Ground-state phase diagram of the hard-core lattice gas on the triangular lattice

The infinite triangular lattice consists of the integer points (x, y), with metric R² = x² + xy + y². Each site has an occupation n = 0 or 1, and H = Σ V nᵢnⱼ − Σ μ nᵢ, counting each pair once, with couplings labelled by symmetry class. No two particles may form a pair of class 1, 2, 3 or 4.

class | R² | example | pairs per site
1 | 1 | (0,0) to (1,0) | 3
2 | 3 | (0,0) to (1,1) | 3
3 | 4 | (0,0) to (2,0) | 3
4 | 7 | (0,0) to (2,1) | 6
5 | 9 | (0,0) to (3,0) | 3
7 | 13 | (0,0) to (3,1) | 6
8 | 16 | (−3,0) to (1,0) | 3

Bound the ground-state energy per site, E₀, for all real V₅, V₇, V₈ and μ.

With spatial averages θ = ⟨n⟩ and P = ⟨nᵢnⱼ⟩, the energy per site is E = −μθ + 3V₅P₅ + 6V₇P₇ + 3V₈P₈. An inequality that holds in every state of a small cluster can be averaged over all the cluster's symmetry images. That makes it a linear constraint on these moments in any configuration, periodic or not. Below, a, b, c, … are the values on a cluster's sites, in order, and brackets give the classes of their pairs.

On the 5-site cluster a (1,−1), b (0,0), c (1,0), d (4,0), e (0,1) [ab, ac, ae, bc, be, ce excluded; cd in class 5; ad, de in 7; bd in 8], L₁ = ⟨d(1−a)(1−b)(1−c)(1−e)⟩ = θ − P₅ − 2P₇ − P₈ ≥ 0.
On the 15-site cluster a (0,−1), b (1,−1), c (2,−1), d (−1,0), e (0,0), f (1,0), g (2,0), k (3,0), l (−1,1), m (0,1), o (1,1), p (2,1), r (−1,2), s (0,2), t (1,2), add these lines, whose means follow the arrows:
  2k − (a + b + c + d + e + f + g + l + m + o + p + r + s + t) → −12θ
  as + bt + cr + dg + lp − 2ek → 3P₅
  at + dp − 2(ak + kl) → −2P₇
  −2dk → −2P₈
  ap + dt − 2kr → 0, in a further class 6, with R² = 12
Over 30 allowed states the least sum is −1, so L₂ = 1 − 12θ + 3P₅ − 2P₇ − 2P₈ ≥ 0.
On a (1,−1), b (2,−1), c (3,−1), d (0,0), e (1,0), f (2,0), g (3,0), k (−1,1), l (0,1), m (1,1), o (2,1), p (3,1), r (−1,2), s (0,2), t (1,2), u (2,2), v (0,3), add:
  3(k + p) − 2(a + b + c + d + e + f + g + l + m + o + r + s + t + u + v) → −24θ
  2(at + br + bu + cs + dg + dv + gv + ru) − 3(ko + lp) → 10P₅
  2(au + av + cr + cv) − 3(dp + gk + ku + pr) → −4P₇
  −8kp → −8P₈
  2(bv + du + gr) − 3(ap + ck) → 0, in class 6
Over 44 allowed states the least sum is −2, so L₃ = 1 − 12θ + 5P₅ − 2P₇ − 4P₈ ≥ 0.
On a (2,−2), b (3,−2), c (0,−1), d (1,−1), e (2,−1), f (3,−1), g (−1,0), k (0,0), l (1,0), m (2,0), o (3,0), p (−1,1), r (0,1), s (1,1), t (2,1), u (−1,2), v (0,2), w (1,2), β (2,2), γ (0,3), add:
  −(d + e + f + k + l + m + p + r + s + t + v + w) → −12θ
  dw + fv + pt → 3P₅
  fγ + pβ → 2P₇
  −(aβ + bu + cγ + go) → −4P₈
  fp − ou → 0, in class 6
Over 84 allowed states the least sum is −1, so L₄ = 1 − 12θ + 3P₅ + 2P₇ − 4P₈ ≥ 0.

These, with the obvious P₅ ≥ 0, P₇ ≥ 0 and P₈ ≥ 0, enclose a polytope with 6 vertices. As E is linear, its least value at a vertex bounds E₀ from below.

vertex | k with Lₖ = 0 | θ | P₅ | P₇ | P₈ | E
I | 1 | 0 | 0 | 0 | 0 | 0
II | 1, 2, 4 | 1/9 | 1/9 | 0 | 0 | (3V₅ − μ)/9
III | 1, 2, 3, 4 | 1/12 | 1/36 | 1/72 | 1/36 | (V₅ + V₇ + V₈ − μ)/12
IV | 2, 3, 4 | 1/12 | 0 | 0 | 0 | −μ/12
V | 1, 2, 3 | 1/13 | 0 | 1/26 | 0 | (3V₇ − μ)/13
VI | 1, 3, 4 | 1/16 | 0 | 0 | 1/16 | (3V₈ − μ)/16

Periodic structures realize these:
I: the empty lattice.
II: particles only at (0,0), with periods (3,0), (0,3) (9-site 3×3 cell).
III: particles only where 3x − y ≡ 0 mod 12 (12-site cell).
IV: particles only at (0,0), with periods (2,2), (−2,4) (12-site 2√3×2√3 cell).
V: particles only where 3x − y ≡ 0 mod 13 (13-site √13×√13 cell).
VI: particles only at (0,0), with periods (4,0), (0,4) (16-site 4×4 cell).

As all 6 are realized, the bound is always exact. A realized vertex is a ground state wherever no adjacent vertex (in brackets) is lower, for example:
IV: μ ≥ 0 (I), 12V₅ ≥ μ (II), V₅ + V₇ + V₈ ≥ 0 (III), 36V₇ + μ ≥ 0 (V), 9V₈ + μ ≥ 0 (VI).
V: μ ≥ 3V₇ (I), 39V₅ ≥ 27V₇ + 4μ (II), 13V₅ + 13V₈ ≥ 23V₇ + μ (III), 36V₇ + μ ≤ 0 (IV), 13V₈ + μ ≥ 16V₇ (VI).
VI: μ ≥ 3V₈ (I), 48V₅ ≥ 27V₈ + 7μ (II), 4V₅ + 4V₇ ≥ 5V₈ + μ (III), 9V₈ + μ ≤ 0 (IV), 16V₇ ≥ 13V₈ + μ (V).

The last table starts from the box in which each moment has its own range, and admits the Lₖ by cluster size. It counts the region's vertices and those that a structure realizes. The searches whose results were kept took 0.5 s, with candidate clusters and inequalities already listed.

inequalities | vertices | realized | relative volume
none | 16 | 1 | 1020000
up to 5 sites | 5 | 1 | 21300
up to 15 sites | 5 | 4 | 1.08
up to 17 sites | 6 | 5 | 1.03
up to 20 sites | 6 | 6 | 1.00